The transverse-field Ising model on a 7-site fragment of the face-centred cubic lattice, at Γ = 1

With Pauli matrices on 7 sites, H = C − Γ Σ Xᵢ and C = Σ J ZᵢZⱼ over 8 bonds:
J = 2 on 4–6, 5–6
J = 1 on 1–2, 2–5, 3–6, 4–5, 6–7
J = −1 on 3–5
Bound the lowest energy E₀.

Bounds are rounded outwards (lower ones down, upper ones up), and the values g(b) are rounded down before they are summed. Errors come from the printed bounds.

C is least, −8, in 2 configurations, such as {2,6} down, which frustrates 4–5. So −8 − 7×1 = −15 ≤ E₀ ≤ −8. Give each site half of its bonds' energy, of size at most ½Σ|J|. Xᵢ anticommutes with that, so E₀ ≥ −2×√(1² + 0.5²) − 2×√(1² + 1²) − √(1² + 1.5²) − √(1² + 2.5²) − √(1² + 3²) ≥ −12.723. That ignores frustration. Sharing out only 0.9C, and bounding the rest by C's minimum, E₀ ≥ −0.1×8 − 2×√(1² + 0.45²) − 2×√(1² + 0.9²) − √(1² + 1.35²) − √(1² + 2.25²) − √(1² + 2.7²) ≥ −12.706.

No off-diagonal element is positive, so E₀ ≥ min Hψ/ψ over configurations, for any ψ > 0 (Barta). Take ψ = r^(C/2) with r = 0.71. If flipping site i raises C by 2bᵢ, then Hψ/ψ = Σ g(bᵢ) with g(b) = −b/2 − 0.71ᵇ, which is at least −3.129 at b = 6, −2.681 at 5, −2.255 at 4, −1.858 at 3, −1.505 at 2, −1.21 at 1, −1 at 0, −0.909 at −1, −0.984 at −2, −1.294 at −3, −1.936 at −4, −3.043 at −5, −4.807 at −6. The worst configuration at each value of C:
C | configurations | down spins of the worst | Hψ/ψ
−8 | 2 | {2,6} | g(6) + g(3) + 2g(2) + 3g(1) ≥ −11.627
−6 | 8 | {1,2,6} | g(6) + g(3) + g(2) + 2g(1) + g(0) + g(−1) ≥ −10.821
−4 | 18 | {6} | g(6) + g(2) + 3g(1) + g(−1) + g(−2) ≥ −10.157
−2 | 28 | {2,5,6} | g(3) + g(2) + 2g(1) + 2g(0) + g(−3) ≥ −9.077
0 | 26 | {1,2,5,6} | g(3) + g(2) + g(1) + g(0) + g(−1) + g(−2) + g(−3) ≥ −8.76
2 | 16 | {1,3,4,5,6} | g(2) + 2g(1) + g(0) + g(−1) + g(−3) + g(−4) ≥ −9.064
4 | 14 | {2} | g(2) + g(1) + g(0) + 2g(−1) + g(−3) + g(−6) ≥ −11.634
6 | 12 | {1} | g(1) + 2g(0) + g(−1) + 2g(−3) + g(−6) ≥ −11.514
8 | 4 | {} | g(0) + 2g(−1) + g(−2) + 2g(−3) + g(−6) ≥ −11.197
So Barta's bound is E₀ ≥ −11.634.

The eigenvector certifies −10.17182 ≤ E₀ ≤ −10.17181. It has mean X ≈ 0.61, and weight ≈ 0.43 on the 2 minima of C. Optimized Barta and Rayleigh bounds, with sizes counted after symmetry, and errors from that upper end relative to the 2.17181 that it gains below −8:
  log ψ ∝ C (1 parameter): −11.625 (67%) and −9.958 (9.8%)
  a weight per bond (8 parameters): −10.804 (29%) and −10.050 (5.6%)
  + ZᵢZⱼ at distance 2 (16 parameters): −10.399 (10%) and −10.143 (1.3%)
  + all ZᵢZⱼ (21 parameters): −10.339 (7.7%) and −10.153 (0.87%)
  + any function of each bᵢ (27 parameters): −10.240 (3.1%) and −10.1657 (0.28%)
Minimizing ⟨H⟩ subject only to ⟨O†O⟩ ≥ 0 needs no enumeration. It gives −10.434 (12%; 70 moments) with O spanned by 1 and single Paulis, −10.428 (12%; 122 moments) with bond ZZ too and −10.1813 (0.44%; 511 moments, 0.2 s) with all bond strings.

The two simple lower bounds at other fields, each retuned, with wC shared out among the sites and the rest bounded by C's minimum:
Γ | w | anticommutation ≥ | r | Barta ≥ | E₀ ≤
0.25 | 0.2 | −9.18 | 0.55 | −8.62 | −8.13
3 | 1 | −23.91 | 0.857 | −23.20 | −22.10
10 | 1 | −70.99 | 0.9517 | −70.72 | −70.34